H₆⁵⁺ as a pentagonal pyramid: a lower bound from the local energy, built term by term

An electron moves around these fixed nuclei, with positions (x, y, z) in bohr:
  1: charge 1 at (0, 0, 0.64)
  2: charge 1 at (1.19, 0, −0.13)
  3: charge 1 at (0.37, 1.13, −0.13)
  4: charge 1 at (−0.96, 0.7, −0.13)
  5: charge 1 at (−0.96, −0.7, −0.13)
  6: charge 1 at (0.37, −1.13, −0.13)
E is the ground-state energy. In atomic units, without the constant repulsion between the nuclei, H = −∇²/2 + V, where V is the sum over the nuclei of −(charge)/(distance from the nucleus). Write Δ for ∇².
A variational calculation with many Gaussians gives E ≈ −4.1825 (computed). The task is to prove a lower bound without a basis set.

Terms that are alike share a coefficient, and are written as sums:
  Σ is over all the nuclei
  Σ_A is over nucleus 1
  Σ_B is over nuclei 2, 3, 4, 5 and 6
  Σ_K is over the pairs (1, 2), (1, 3), (1, 4), (1, 5) and (1, 6), 1.4 apart
  Σ_L is over the pairs (2, 3), (2, 6), (3, 4), (4, 5) and (5, 6), 1.4 apart
  Σ_T is over the triples (1, 2, 3), (1, 2, 6), (1, 3, 4), (1, 4, 5) and (1, 5, 6)
Inside a sum, a, b and d are the electron's distances from the first, second and third nucleus. So |∇a| = 1 and Δa = 2/a, and c = ∇a·∇b is the cosine of the angle between the directions to the two nuclei. Also r² = x² + y² + z².

The local energy of φ = exp(−S) is
  W = Hφ/φ = V + ΔS/2 − |∇S|²/2.
For any state ψ, integration by parts gives ⟨ψ|H − W|ψ⟩ = ∫|∇ψ − ψ∇φ/φ|²/2 ≥ 0, so E ≥ inf W (Barta's inequality). Here S must be finite inside the region. It may have cusps, but no kink across a surface, which would add a delta function to W. W is concave in the coefficients of S, so optimizing them is a convex problem with one constraint for each configuration, and only a few constraints are active. Adding a multiple of f to S changes W at the rate Δf/2 − ∇S·∇f. It can raise the best bound by at most its coefficient times the sum of these rates, weighted by the active constraints' Lagrange multipliers. Limits are for ε → 0⁺. Where W diverges, the constraint is that its leading coefficient is not negative, and the rates are those of that coefficient. The rates use the printed coefficients. Multipliers and optimized values are only computed. The multipliers add up to 1, apart from those where W diverges, and negligible ones are left out. “Proved” means that W ≥ the bound was verified for all configurations by interval arithmetic on boxes, with 1/r as a coordinate far away, and with each pole bounded through its coefficient. Proved bounds are rounded down, and the gaps and their percentages come from the bounds and E as printed.

Start with S = α Σ_A(a) + β Σ_B(a), a product of orbitals on all the nuclei. W's poles at the nuclei must not be negative, so α ≥ 1 and β ≥ 1. But far away all the ∇a are parallel, so |∇S|² tends to at least 36, and the best bound is only −18. S needs each cusp only near its own nucleus.

Each new term comes from a scan of simple ones, with additive constants sized from the variational calculation. Every candidate in turn is added, with all the coefficients roughly optimized, and one is picked by how close its bound comes to the computed E, with a penalty for a long formula. The other candidates shown are sampled afterwards, favouring those that gain, but leaving out any that beat it or nearly tie. Pairs of the candidates shown are tried too, though some may be skipped. A pair is kept only if it looks clearly better than those tried that include the term picked and have no tiny coefficient. The search also tries dropping a term that it added earlier, or changing any additive constant in it. These tries are reported only when they are adopted.

Round 1. About 140 candidates are tried for a term γf, including these:
  f = ln(1.5 Σ_A(exp(−1.2a)) + Σ_B(exp(−1.2a))).
  f = Σ_L(ab/(1 + a + b)), Δf = Σ_L(2a/(b(1 + a + b)) + 2b/(a(1 + a + b)) + 2c/(1 + a + b) − 2a(2 + c)/(1 + a + b)² − 2b(2 + c)/(1 + a + b)² + 4ab(1 + c)/(1 + a + b)³).
  f = Σ_L((a − b)²/(a + b)²), Δf = Σ_L(4(a − b)/(a(a + b)²) − 4(a − b)/(b(a + b)²) + 4(1 − c)/(a + b)² − 4(a − b)²/(a(a + b)³) − 4(a − b)²/(b(a + b)³) + 12(1 + c)(a − b)²/(a + b)⁴).
  f = Σ_K((a − b)³), Δf = Σ_K(−6a²/b + 30a + 6b²/a − 30b − 12ac + 12bc).
  f = Σ_K(ln(a² + b²)), Δf = Σ_K(12/(a² + b²) − 4a²/(a² + b²)² − 4b²/(a² + b²)² − 8abc/(a² + b²)²).
  f = Σ_A(1/(3 + a²)), Δf = Σ_A(8a²/(3 + a²)³ − 6/(3 + a²)²).
With all the coefficients optimized again:
  f | best γ | bound
  ln(1.5 Σ_A(exp(−1.2a)) + Σ_B(exp(−1.2a))) | −1.4 | −4.29
  Σ_L(ab/(1 + a + b)) | 1.7 | −4.77
  Σ_L((a − b)²/(a + b)²) | −0.38 | −5.42
  Σ_K((a − b)³) | no gain (meaning under about 1% of what is left to gain)
  Σ_K(ln(a² + b²)) | no gain
  Σ_A(1/(3 + a²)) | no gain
Keep ln(1.5 Σ_A(exp(−1.2a)) + Σ_B(exp(−1.2a))), so that S = α Σ_A(a) + β Σ_B(a) + γ ln(1.5 Σ_A(exp(−1.2a)) + Σ_B(exp(−1.2a))).
With γ = −1.37, β = 0.13 and α = 0.09, E ≥ −4.293 is proved, which leaves a gap of 0.11 to the computed E.
At the optimum, the active constraints are:
  (1) (0, 0, −0.2), 0.84 from nucleus 1: multiplier 0.51
  (2) (0, 0, 1.1), 0.46 from nucleus 1: multiplier 0.27
  (3) (1.48, 0, −0.09), 0.29 from nucleus 2: multiplier 0.22

Round 2. About 120 candidates are tried for a term δf, including these:
  f = Σ_T(ln(a + b + d)).
  f = Σ_T(1/(a + b + d)).
  f = Σ_K(ln(1 + (a − b)²)), Δf = Σ_K(4(a − b)/(a(1 + (a − b)²)) − 4(a − b)/(b(1 + (a − b)²)) + 4(1 − c)/(1 + (a − b)²) + 8(a − b)²(c − 1)/(1 + (a − b)²)²).
  f = ln(Σ(1/(2 + a))), for which, with m for the sum, ∇m = Σ((−1/(2 + a)²)∇a), Δm = Σ(2/(2 + a)³ − 2/(a(2 + a)²)) and Δf = Δm/m − |∇m|²/m².
With all the coefficients optimized again:
  f | rates at (1), (2), (3) | weighted sum | best δ | bound
  Σ_T(ln(a + b + d)) | 2.3, −3.2, −3.4 | −0.44 | −0.029 | −4.281
  Σ_T(1/(a + b + d)) | −0.42, 1.1, 0.91 | 0.28 | 0.071 | −4.277
  Σ_K(ln(1 + (a − b)²)) | 7.5, −5.2, −1.8 | 2.0 | 0.020 | −4.262
  ln(Σ(1/(2 + a))) | −0.14, 0.23, 0.15 | 0.024 | 1.7 | −4.260
Keep ln(Σ(1/(2 + a))), so that S = α Σ_A(a) + β Σ_B(a) + γ ln(1.5 Σ_A(exp(−1.2a)) + Σ_B(exp(−1.2a))) + δ ln(Σ(1/(2 + a))).
With δ = 1.7, γ = −1.57, β = 0.18 and α = 0.13, E ≥ −4.263 is proved, which leaves a gap of 0.081.
At the optimum, the active constraints are:
  (1) (0.68, 0.5, 0.54), 0.85 from nucleus 1: multiplier 0.63
  (2) (0, 0, −0.2), 0.84 from nucleus 1: multiplier 0.22
  (3) (1.39, 0, −0.1), 0.20 from nucleus 2: multiplier 0.14
  (4) (−0.8/ε, 0.6/ε, 0), far away: multiplier 0.01

Round 3. About 110 candidates are tried for a term ηf, including these:
  f = Σ_B(ln(3 + a²)), Δf = Σ_B(6/(3 + a²) − 4a²/(3 + a²)²).
  f = Σ_L(ab/(1 + a + b)).
  f = Σ_L(ln(0.3 + ab)), Δf = Σ_L(2a/(b(0.3 + ab)) + 2b/(a(0.3 + ab)) + 2c/(0.3 + ab) − a²/(0.3 + ab)² − b²/(0.3 + ab)² − 2abc/(0.3 + ab)²).
  f = Σ_K(ln(3 + (a − b)²)), Δf = Σ_K(4(a − b)/(a(3 + (a − b)²)) − 4(a − b)/(b(3 + (a − b)²)) + 4(1 − c)/(3 + (a − b)²) + 8(a − b)²(c − 1)/(3 + (a − b)²)²).
  f = Σ_L(ln(1 + ab)), Δf = Σ_L(2a/(b(1 + ab)) + 2b/(a(1 + ab)) + 2c/(1 + ab) − a²/(1 + ab)² − b²/(1 + ab)² − 2abc/(1 + ab)²).
With all the coefficients optimized again:
  f | rates at (1), (2), (3), (4) | weighted sum | best η | bound
  Σ_B(ln(3 + a²)) | −0.304, 2.56, −1.95, 0 | 0.099 | 0.018 | −4.259
  Σ_L(ab/(1 + a + b)) | −0.40, 1.4, 0.89, −7.3 | 0.11 | 0.085 | −4.255
  Σ_L(ln(0.3 + ab)) | −1.8, 3.3, 4.5, 0 | 0.22 | no gain
  Σ_K(ln(3 + (a − b)²)) | 0.68, 3.1, −2.0, 0 | 0.83 | 0.053 | −4.224
  Σ_L(ln(1 + ab)) | −1.05, 2.98, 2.47, 0 | 0.34 | 0.092 | −4.241
Keep Σ_K(ln(3 + (a − b)²)), so that S = α Σ_A(a) + β Σ_B(a) + γ ln(1.5 Σ_A(exp(−1.2a)) + Σ_B(exp(−1.2a))) + δ ln(Σ(1/(2 + a))) + η Σ_K(ln(3 + (a − b)²)).
With η = 0.05, δ = 1.8, γ = −1.673, β = 0.147 and α = 0.16, E ≥ −4.226 is proved, which leaves a gap of 0.044.
At the optimum, the active constraints are:
  (1) (0.82, 0.59, 0.18), 0.76 from nucleus 2: multiplier 0.852
  (2) (0, 0, 1.06), 0.42 from nucleus 1: multiplier 0.12
  (3) (1.32, 0, −0.12), 0.13 from nucleus 2: multiplier 0.02
  (4) (−0.8/ε, 0.6/ε, 0), far away: multiplier 0.008

Round 4. About 100 candidates are tried for a term ζf, including these:
  f = Σ_K(1/(a² + b²)), Δf = Σ_K(−12/(a² + b²)² + 8a²/(a² + b²)³ + 8b²/(a² + b²)³ + 16abc/(a² + b²)³).
  f = Σ_B(ln(1 + a²)), Δf = Σ_B(6/(1 + a²) − 4a²/(1 + a²)²).
  f = 1/(1 + r²), Δf = 8r²/(1 + r²)³ − 6/(1 + r²)².
  f = Σ_K(1/(a + b)), Δf = Σ_K(−2/(a(a + b)²) − 2/(b(a + b)²) + 4(1 + c)/(a + b)³).
  f = Σ_K(ab/(a + b)), Δf = Σ_K(2a/(b(a + b)) + 2b/(a(a + b)) + 2c/(a + b) − 2a(2 + c)/(a + b)² − 2b(2 + c)/(a + b)² + 4ab(1 + c)/(a + b)³).
With all the coefficients optimized again:
  f | rates at (1), (2), (3), (4) | weighted sum | best ζ | bound
  Σ_K(1/(a² + b²)) | 0.72, 3.1, 2.3, 0 | 1.0 | 0.0056 | −4.219
  Σ_B(ln(1 + a²)) | 0.89, −4.1, −1.5, 0 | 0.24 | 0.0044 | −4.223
  1/(1 + r²) | 0.36, 0.73, 0.66, 0 | 0.41 | 0.0076 | −4.221
  Σ_K(1/(a + b)) | 0.44, 2.3, 0.29, 0 | 0.66 | 0.023 | −4.211
  Σ_K(ab/(a + b)) | −0.27, 0.11, 1.9, −7.3 | −0.24 | −0.011 | −4.222
Keep Σ_K(1/(a + b)), so that S = α Σ_A(a) + β Σ_B(a) + γ ln(1.5 Σ_A(exp(−1.2a)) + Σ_B(exp(−1.2a))) + δ ln(Σ(1/(2 + a))) + η Σ_K(ln(3 + (a − b)²)) + ζ Σ_K(1/(a + b)).
With ζ = 0.023, η = 0.056, δ = 1.6, γ = −1.67, β = 0.142 and α = 0.175, E ≥ −4.213 is proved, which leaves a gap of 0.031.

Round 5. About 90 candidates are tried for a term κf, including these:
  f = ln(Σ(a)), for which, with m for the sum, ∇m = Σ((1)∇a), Δm = Σ(2/a) and Δf = Δm/m − |∇m|²/m².
  f = ln(Σ(1/(0.5 + a)⁴)), for which, with m for the sum, ∇m = Σ((−4/(0.5 + a)⁵)∇a), Δm = Σ(20/(0.5 + a)⁶ − 8/(a(0.5 + a)⁵)) and Δf = Δm/m − |∇m|²/m².
  f = ln(0.7 Σ_A(exp(−2a)) + Σ_B(exp(−2a))).
  f = Σ_K(ln(0.3 + (a − b)²)), Δf = Σ_K(4(a − b)/(a(0.3 + (a − b)²)) − 4(a − b)/(b(0.3 + (a − b)²)) + 4(1 − c)/(0.3 + (a − b)²) + 8(a − b)²(c − 1)/(0.3 + (a − b)²)²).
  f = ln(Σ(1/(2 + a)⁴)), for which, with m for the sum, ∇m = Σ((−4/(2 + a)⁵)∇a), Δm = Σ(20/(2 + a)⁶ − 8/(a(2 + a)⁵)) and Δf = Δm/m − |∇m|²/m².
With all the coefficients optimized again:
  f | best κ | bound
  ln(Σ(a)) | −0.059 | −4.2097
  ln(Σ(1/(0.5 + a)⁴)) | 0.00096 | −4.2105
  ln(0.7 Σ_A(exp(−2a)) + Σ_B(exp(−2a))) | 0.051 | −4.2044
  Σ_K(ln(0.3 + (a − b)²)) | no gain
  ln(Σ(1/(2 + a)⁴)) | no gain
Keep ln(0.7 Σ_A(exp(−2a)) + Σ_B(exp(−2a))), so that S = α Σ_A(a) + β Σ_B(a) + γ ln(1.5 Σ_A(exp(−1.2a)) + Σ_B(exp(−1.2a))) + δ ln(Σ(1/(2 + a))) + η Σ_K(ln(3 + (a − b)²)) + ζ Σ_K(1/(a + b)) + κ ln(0.7 Σ_A(exp(−2a)) + Σ_B(exp(−2a))).
With κ = 0.05, ζ = 0.022, η = 0.063, δ = 1.6, γ = −1.822, β = 0.128 and α = 0.15, E ≥ −4.206 is proved, which leaves a gap of 0.024.

In all, S = 0.15 Σ_A(a) + 0.128 Σ_B(a) − 1.822 ln(1.5 Σ_A(exp(−1.2a)) + Σ_B(exp(−1.2a))) + 1.6 ln(Σ(1/(2 + a))) + 0.063 Σ_K(ln(3 + (a − b)²)) + 0.022 Σ_K(1/(a + b)) + 0.05 ln(0.7 Σ_A(exp(−2a)) + Σ_B(exp(−2a)))
gives E ≥ −4.206. The gap is 0.56% of the binding energy, −E.